9 repelling beads joined by 12 springs

Classical beads a to i move in three dimensions. Each of the springs ab, ag, bc, bd, bi, cd, de, ef, eh, ei, fg, hi has the energy r²/2, and each of the 36 pairs of beads adds 1/r, r being their distance. Springs can cross. Enclose the lowest energy E₀.

Bounds are rounded outwards (lower ones down, upper ones up), the best c down, and energies in other dimensions up. Gaps come from the printed bounds.

For any w > 0, 1/r ≥ m(w) − wr²/2 with m = (3/2)w^(1/3), and equality at w = 1/r³. Giving each pair a weight w leaves Σ m(w) plus a quadratic form in the positions, with the matrix Ω = L − L(w), where L is the springs' graph Laplacian and L(w) that of the weights. So Ω ⪰ 0 proves E₀ ≥ Σ m(w).

Equal weights. The degrees are 2, 4, 2, 3, 4, 2, 2, 2, 3, and det(λ − L) = λ(λ − 1)(λ − 3)(λ³ − 10λ² + 27λ − 15)(λ³ − 10λ² + 31λ − 29). Its lowest nonzero root, 0.7466, must cover the eigenvalue 9w of L(w), so w = 0.08295 (rounded down) and E₀ ≥ 23.55.

Paths. There are 12, 15, 9 pairs at graph distances D = 1, 2, 3. Try w = c/D³. By Cauchy–Schwarz a pair's r² is at most D times the sum of r² along a shortest path, so it loads each spring there by c/D², shared equally among such paths. The loads, divided by c, are
ab ef: 1 + 4/4 + 4/9 = 2.4444
bi de: 1 + 4/4 + (8/3)/9 = 2.2963
ag fg: 1 + 2/4 + (8/3)/9 = 1.7963
bc eh: 1 + 2/4 + (3/2)/9 = 1.6667
bd ei: 1 + 2/4 + (7/6)/9 = 1.6296
cd hi: 1 + 1/4 + (3/2)/9 = 1.4167
Loads up to 1 keep Ω ⪰ 0, so c ≈ 0.4091. The unrounded c gives m ≈ 1.1135, 0.5568, 0.3712 and E₀ ≥ 25.05. Testing Ω directly allows c = 0.5409, for 27.49.

Free weights. E is convex in the Gram matrix of the beads, so its minimum in 8 dimensions is easy to find, and its unrounded distances give the best w, here rounded down.
pairs | D | r | w | m
ab ef | 1 | 1.467 | 0.316 | 1.0217
ag fg | 1 | 1.253 | 0.508 | 1.1969
bc eh | 1 | 1.190 | 0.593 | 1.2602
bd ei | 1 | 1.100 | 0.752 | 1.3641
bi de | 1 | 1.459 | 0.322 | 1.0281
cd hi | 1 | 1.118 | 0.714 | 1.3407
ac fh | 2 | 2.399 | 0.0723 | 0.6249
ad fi | 2 | 2.263 | 0.0862 | 0.6626
af | 2 | 2.020 | 0.121 | 0.7419
ai df | 2 | 2.434 | 0.0693 | 0.6161
be | 2 | 1.777 | 0.178 | 0.8438
bg eg | 2 | 2.374 | 0.0747 | 0.6317
bh ce | 2 | 2.494 | 0.0644 | 0.6012
ci dh | 2 | 2.246 | 0.0882 | 0.6677
di | 2 | 1.572 | 0.257 | 0.9537
ae bf | 3 | 2.394 | 0.0728 | 0.6263
ah cf | 3 | 3.307 | 0.0276 | 0.4533
cg gh | 3 | 3.338 | 0.0268 | 0.4489
ch | 3 | 3.147 | 0.032 | 0.4762
dg gi | 3 | 2.824 | 0.0444 | 0.5312
Ω has the diagonal 0.727, 1.627, 0.382, 0.667, 1.627, 0.727, 0.692, 0.382, 0.667, and exact elimination finds only the positive pivots 0.727, 0.983, 0.258, 0.147, 0.101, 0.04, 0.001, 0.007. So E₀ ≥ 29.166. Weights of 14 digits (<0.01 s) give 29.177655, and with the best of 150 descents in 3D,
29.177655 ≤ E₀ ≤ 29.177656.

Relative to the upper bound, the gap is 19% with equal weights, 14% with paths, 5.8% with the best c and under 0.0001% with free weights. The relaxed optimum spans 3 dimensions (numerically), with Σx² = 9.97, 8.36, 1.45 along its principal axes. The best energies found in 1D (37.4808) and in 2D (29.5566) obey the same bound.